Free energy of the spin-½ XY antiferromagnet in a field on the stacked Lieb lattice with two types of bond at T = 6

The infinite stacked Lieb lattice has sites A, B and C in each cell (x,y,z). With a bare letter meaning cell 0, the bonds of type 1 are the translates of A–B, A–B(−1,0,0), A–C and A–C(0,−1,0); those of type 2 are the translates of A–A(0,0,1), B–B(0,0,1) and C–C(0,0,1). Each site has Pauli matrices X, Y, Z, and H is the sum of XᵢXⱼ + YᵢYⱼ over bonds of type 1, 2 XᵢXⱼ + 2 YᵢYⱼ over bonds of type 2 and −3 Zᵢ over sites. Bound f = −T ln tr e^(−H/T) per site.

Bounds are rounded outwards (lower ones down, upper ones up). Gaps and their scale Δ come from the printed numbers, and Δ is rounded up.

Cover the lattice with copies of a tile of N sites. The product of their Gibbs states gives Nf ≤ −T ln tr e^(−H_tile/T) + ⟨cut bonds⟩ (Gibbs–Bogoliubov). For a lower bound, put bonds related by H's symmetries in one class, and divide each coupling in the tile by the share of its class that the tiles keep. H is then the mean of that tiling's symmetric images, and as f is concave in H, Nf is at least the scaled tile's free energy.

The tile 1 = A, 2 = B, 3 = C has these levels, with Sᶻ = ΣZᵢ/2.
Sᶻ = ±1/2: on ↑↑↓, ↑↓↑, ↓↑↑, [0, 0, 2; 0, 0, 2; 2, 2, 0] gives −2√2, 0, 2√2
Sᶻ = ±3/2: 0
These are without the field, which adds −6 Sᶻ.
The trace is e^(3/2) + e^(0.97) + e^(1/2) + e^(0.03) + e^(−0.03) + … ≈ 11.981, and the cut bonds average zero, so f ≤ −4.9666. It lacks a class of bond, and so gives no lower bound.

The tile 1 = A, 2 = B, 3 = C, 4 = A(0,0,1), 5 = B(0,0,1), 6 = C(0,0,1), repeated by (1,0,0), (0,1,0) and (0,0,2), has these levels.
Sᶻ = 0: −13.860, −4 − 2√2, −6.038, −5.098, −2√6 (×2), −4 (×2), −1.200, −4 + 2√2, 4 − 2√2, 1.200, 4 (×2), 2√6 (×2), 5.098, 6.038, 4 + 2√2, 13.860
Sᶻ = ±1: the characteristic polynomial has the factor E⁴ − 168E² + 4864, and the levels are −11.438, −6√2, −6.098, −2√2 (×2), 0 (×5), 2√2 (×2), 6.098, 6√2, 11.438
Sᶻ = ±2: on ↑↑↑↑↑↓, ↑↑↑↑↓↑, ↑↑↑↓↑↑, ↑↑↓↑↑↑, ↑↓↑↑↑↑, ↓↑↑↑↑↑, [0, 0, 2, 4, 0, 0; 0, 0, 2, 0, 4, 0; 2, 2, 0, 0, 0, 4; 4, 0, 0, 0, 0, 2; 0, 4, 0, 0, 0, 2; 0, 0, 4, 2, 2, 0] gives −4 − 2√2, −4, −4 + 2√2, 4 − 2√2, 4, 4 + 2√2
Sᶻ = ±3: 0
These are without the field, which adds −6 Sᶻ.
With them unrounded, the trace is e^(3.14) + e^(3) + e^(2.91) + e^(8/3) + e^(2.41) + … ≈ 187.26, so f ≤ −5.2324. Scaling 1–2, 1–3, 1–4, 2–5, 4–5, 3–6, 4–6 by 2 makes the trace e^(4.81) + e^(4.62) + e^(4.28) + e^(3.83) + e^(10/3) + … ≈ 538.4, so f ≥ −6.2887.

These are the bounds from the tiles found to keep the most squared coupling, with times that leave out that search.
N | bonds kept | f ≥ | f ≤ | time
3 | 2 of 7 | – | −4.9666 | 0.01 s
6 | 7 of 14 | −6.2887 | −5.2324 | 0.02 s
9 | 12 of 21 | −6.0328 | −5.3186 | 0.09 s
12 | 17 of 28 | −5.9485 | −5.3617 | 3 s

Now order the sites by z, then y, then x, then letter. Give each a shield, a few earlier sites, and let h be its bonds to earlier sites plus its field. By strong subadditivity, f is at least the mean over sites of ⟨h⟩ − T[S(site and shield) − S(shield)]. Each term alone is at least −T ln λmax(R), where R is e^(−h/T) traced over the site.
A has the earlier neighbours B(−1,0,0), C(0,−1,0), A(0,0,−1), and R has eigenvalues 2.325, 2.334, 2.457, 2.534, 2.563, 2.681, 3.026, 3.057. Its shield then grows by C(0,0,−1), B(0,0,−1).
B has the earlier neighbours A, B(0,0,−1), and R has eigenvalues 2.314, 2.509, 2.607, 2.802. Its shield then grows by A(1,0,−1), C(1,−1,0), C(1,0,−1).
C has the earlier neighbours A, C(0,0,−1), and R has eigenvalues 2.314, 2.509, 2.607, 2.802. Its shield then grows by A(0,1,−1), B(0,1,−1), C(0,1,−1).
So −2 ln(3.057 × 2.802 × 2.802) gives f ≥ −6.36. The Markov entropy decomposition instead minimizes that mean over density matrices that agree wherever their images under H's symmetries overlap, with shields grown to k sites. Its gap to the best tiling's f ≤ −5.3617 is given relative to Δ = 1.49, the most that the best lower bound lets f lie below −T ln 2.
k | unknown averages | f ≥ | gap/Δ | time
2 | 34 | −5.9097 | 37% | 0.3 s
3 | 49 | −5.7218 | 24% | 0.3 s
4 | 318 | −5.6716 | 21% | 2 s
5 | 1017 | −5.6425 | 19% | 8 s

These are some uncertified averages in the density matrices that attain those bounds, with a dash where none of them holds the sites.
average | k = 2 | k = 3 | k = 5
⟨XX⟩ on A, B | −0.292 | −0.227 | −0.179
⟨XX⟩ on A, A(0,0,1) | −0.325 | −0.309 | −0.304
⟨XX⟩ on B, B(0,0,1) | −0.314 | −0.303 | −0.283
⟨Z⟩ on A | 0.323 | 0.343 | 0.349
⟨Z⟩ on B | 0.348 | 0.363 | 0.372
⟨XX⟩ on B(−1,0,0), C(0,−1,0) | 0.498 | 0.501 | 0.099
⟨XX⟩ on B(−1,0,0), A(0,0,−1) | 0.488 | 0.213 | 0.131
⟨XX⟩ on A, A(1,0,−1) | – | −0.487 | −0.322

With translations as the only lattice symmetry, k = 3 gives −5.8023. For comparison, the high-temperature series −T ln 2 − (59/6)T⁻¹ + (2171/36)T⁻³ is no bound. It is set beside the bounds on f here.
T | k = 3 ≥ | tiles ≤ | series
24 | −17.055 | −16.972 | −17.041
12 | −9.146 | −8.974 | −9.102
6 | −5.722 | −5.361 | −5.519
3 | −4.679 | −3.990 | −3.124
3/2 | −4.589 | −3.580 | 10.273